Sturmian bounds for He₂H₇¹⁰⁺ as a piece of the honeycomb lattice

Nuclei 1–9, of charges 1, 1, 1, 1, 1, 1, 1, 2, 2, are fixed in the xy plane at (0,3), (1,2), (1,4), (3,0), (3,2), (3,4), (3,6), (4,1) and (4,5), with x in units of 0.25 and y in units of 0.25√3. An electron in ℝ³, at distances r₁, …, r₉ from them, has H = −½Δ − 1/r₁ − … − 1/r₇ − 2/r₈ − 2/r₉ in atomic units. We enclose its ground energy E.

Bounds are rounded outwards (lower ones down, upper ones up), and the ratios Mv/v up for E's lower bound and down for its upper one. Gaps and percentages of −E come from the printed bounds.

The point group C₂v makes the sites within {2,3}, {4,7}, {5,6} and {8,9} equivalent. The table gives the distances Rᵢⱼ, the potential of the other charges Zⱼ, and ⟨H⟩ (rounded up) in each nucleus's own 1s orbital. Distances, overlaps and matrices are shown rounded, but used unrounded.
site | to 1 | to 2,3 | to 4,7 | to 5,6 | to 8,9 | Σ Zⱼ/Rᵢⱼ | 1s energy
1 | – | 0.5 (×2) | 1.5 (×2) | 0.866 (×2) | 1.32 (×2) | 10.7 | −7.53
2 | 0.5 | 0.866 | 1, 1.80 | 0.5, 1 | 0.866, 1.5 | 11.4 | −7.75
4 | 1.5 | 1, 1.80 | 2.60 | 0.866, 1.73 | 0.5, 2.18 | 9.26 | −6.67
5 | 0.866 | 0.5, 1 | 0.866, 1.73 | 0.866 | 0.5, 1.32 | 12.6 | −8.02
8 | 1.32 | 0.866, 1.5 | 0.5, 2.18 | 0.5, 1.32 | 1.73 | 8.95 | −9.72
Site 8 gives E ≤ −9.72, and merging all 11 units of charge gives E ≥ −60.5.

In the inner product of −½Δ + k²/2, k/rᵢ = Σₙ Pᵢₙ/n, where Pᵢₙ projects on the n² Sturmians of shell n about site i (hydrogen orbitals, all with exponent k). So H ≥ −k²/2 exactly when K = Σ ZᵢPᵢₙ/n is at most k (Birman–Schwinger). Past shell N, replacing 1/n by 1/(N+1) raises K and gives a lower bound on E, while replacing it by 0 gives an upper bound. As Σₙ Pᵢₙ = 1, either leaves a finite matrix.

For N = 1, K ≤ 5.5 + ½Σ ZᵢPᵢ₁, and that sum's nonzero eigenvalues are those of Mᵢⱼ = S(Rᵢⱼ)Zⱼ, with the overlap S(R) = (1+kR)e^(−kR). For a positive v, the top one lies between the least and greatest (Mv)ᵢ/vᵢ (Collatz–Wielandt). At k = 6.6, S(0.5) = 0.159, S(0.866) = 0.022, S(1) = 0.010, S(1.32) = 0.0016, S(1.5) = 0.00055 and the rest are under 0.0005. Here are M, with its columns summed over equivalent sites, and a v:
M | 1 | 2,3 | 4,7 | 5,6 | 8,9 | v | Mv/v
1 | 1 | 0.317 | 0.001 | 0.044 | 0.006 | 1 | 1.376
2 | 0.159 | 1.022 | 0.010 | 0.169 | 0.045 | 1 | 1.451
4 | 0.001 | 0.010 | 1.000 | 0.022 | 0.317 | 1 | 1.668
5 | 0.022 | 0.169 | 0.022 | 1.022 | 0.320 | 1 | 1.877
8 | 0.002 | 0.023 | 0.159 | 0.160 | 2.000 | 2 | 2.172
So K ≤ 5.5 + 2.172/2 ≤ 6.6, and E ≥ −21.78.
For the upper bound, K ≥ Σ ZᵢPᵢ₁. At k = 3.2, S(0.5) = 0.525, S(0.866) = 0.236, S(1) = 0.171, S(1.32) = 0.076, S(1.5) = 0.048, S(1.73) = 0.026, S(1.80) = 0.021, S(2.18) = 0.0075 and S(2.60) = 0.0023. Here are M, with its columns summed over equivalent sites, and a v:
M | 1 | 2,3 | 4,7 | 5,6 | 8,9 | v | Mv/v
1 | 1 | 1.050 | 0.095 | 0.472 | 0.304 | 4 | 3.571
2 | 0.525 | 1.236 | 0.192 | 0.696 | 0.567 | 5 | 3.326
4 | 0.048 | 0.192 | 1.002 | 0.262 | 1.065 | 4 | 3.280
5 | 0.236 | 0.696 | 0.262 | 1.236 | 1.202 | 6 | 3.349
8 | 0.076 | 0.284 | 0.532 | 0.601 | 2.051 | 6 | 3.294
So K reaches 3.280 ≥ 3.2, and E ≤ −5.12.

More shells, with k tuned, give these bounds in interval arithmetic. Only functions invariant under C₂v are needed, as the ground state is positive.
N | functions | tail 11/(N+1) | lower | upper | gap/(−E) | time
1 | 5 | 11/2 | −21.5 | −5.3 | 139% | 40 ms
2 | 19 | 11/3 | −14.3 | −7.9 | 55% | 30 ms
3 | 47 | 11/4 | −12.5 | −9.8 | 23% | 40 ms
4 | 93 | 11/5 | −12.0 | −10.8 | 10% | 50 ms
6 | 258 | 11/7 | −11.75 | −11.54 | 1.8% | 0.1 s
8 | 550 | 11/9 | −11.714 | −11.650 | 0.55% | 0.4 s
12 | 1659 | 11/13 | −11.702 | −11.686 | 0.14% | 6.1 s
From N = 8 to 12 the gap falls like N^−3.4. The upper bound passes site 8's −9.72 by N = 3. An uncertified Ritz calculation in 441 Gaussians gives −11.696.

A cut only misprices the weight beyond it. Here, uncertified, are the N = 12 trial state's weights ⟨Pᵢₙ⟩ in percent, the Gaussians' ⟨1/rᵢ⟩ = −∂E/∂Zᵢ, and the same derivative of the N = 2 lower bound.
site | n=1 | 2 | 3 | 4 | 5 | n>5 | ⟨1/rᵢ⟩ | at N=2
1 | 13.3 | 31.8 | 31.5 | 14.4 | 4.7 | 4.3 | 1.34 | 1.58
2 | 19.3 | 34.9 | 25.4 | 11.0 | 5.5 | 3.9 | 1.49 | 1.70
4 | 3.5 | 13.3 | 21.8 | 21.4 | 17.2 | 22.8 | 0.887 | 1.81
5 | 29.9 | 32.2 | 21.9 | 9.9 | 3.6 | 2.5 | 1.71 | 2.05
8 | 15.1 | 20.6 | 23.0 | 19.7 | 12.1 | 9.5 | 1.26 | 2.66
So ⟨−½Δ⟩ ≈ −11.70 + 1.34 + 2×1.49 + 2×0.887 + 2×1.71 + 4×1.26 ≈ 2.9. Cutting only some sites from 8 shells to 2 drops the lower bound from −11.72 to −12.42 for {8,9} (6.0% of −E), −12.26 for {4,7} (4.6%), −11.90 for {2,3} (1.5%), −11.85 for {5,6} (1.1%) and −11.82 for {1} (0.86%).

Changing the charge of {4,7}, at N = 8:
charge | E
0.25 | [−10.413, −10.376]
0.5 | [−10.839, −10.795]
0.75 | [−11.273, −11.220]
1 | [−11.714, −11.650]
1.25 | [−12.166, −12.088]
1.5 | [−12.631, −12.534]
E is concave in it, with slope −2⟨1/r₄⟩. So the chords from 1 to 0.25 and 1.5 prove 0.82 ≤ ⟨1/r₄⟩ ≤ 0.981.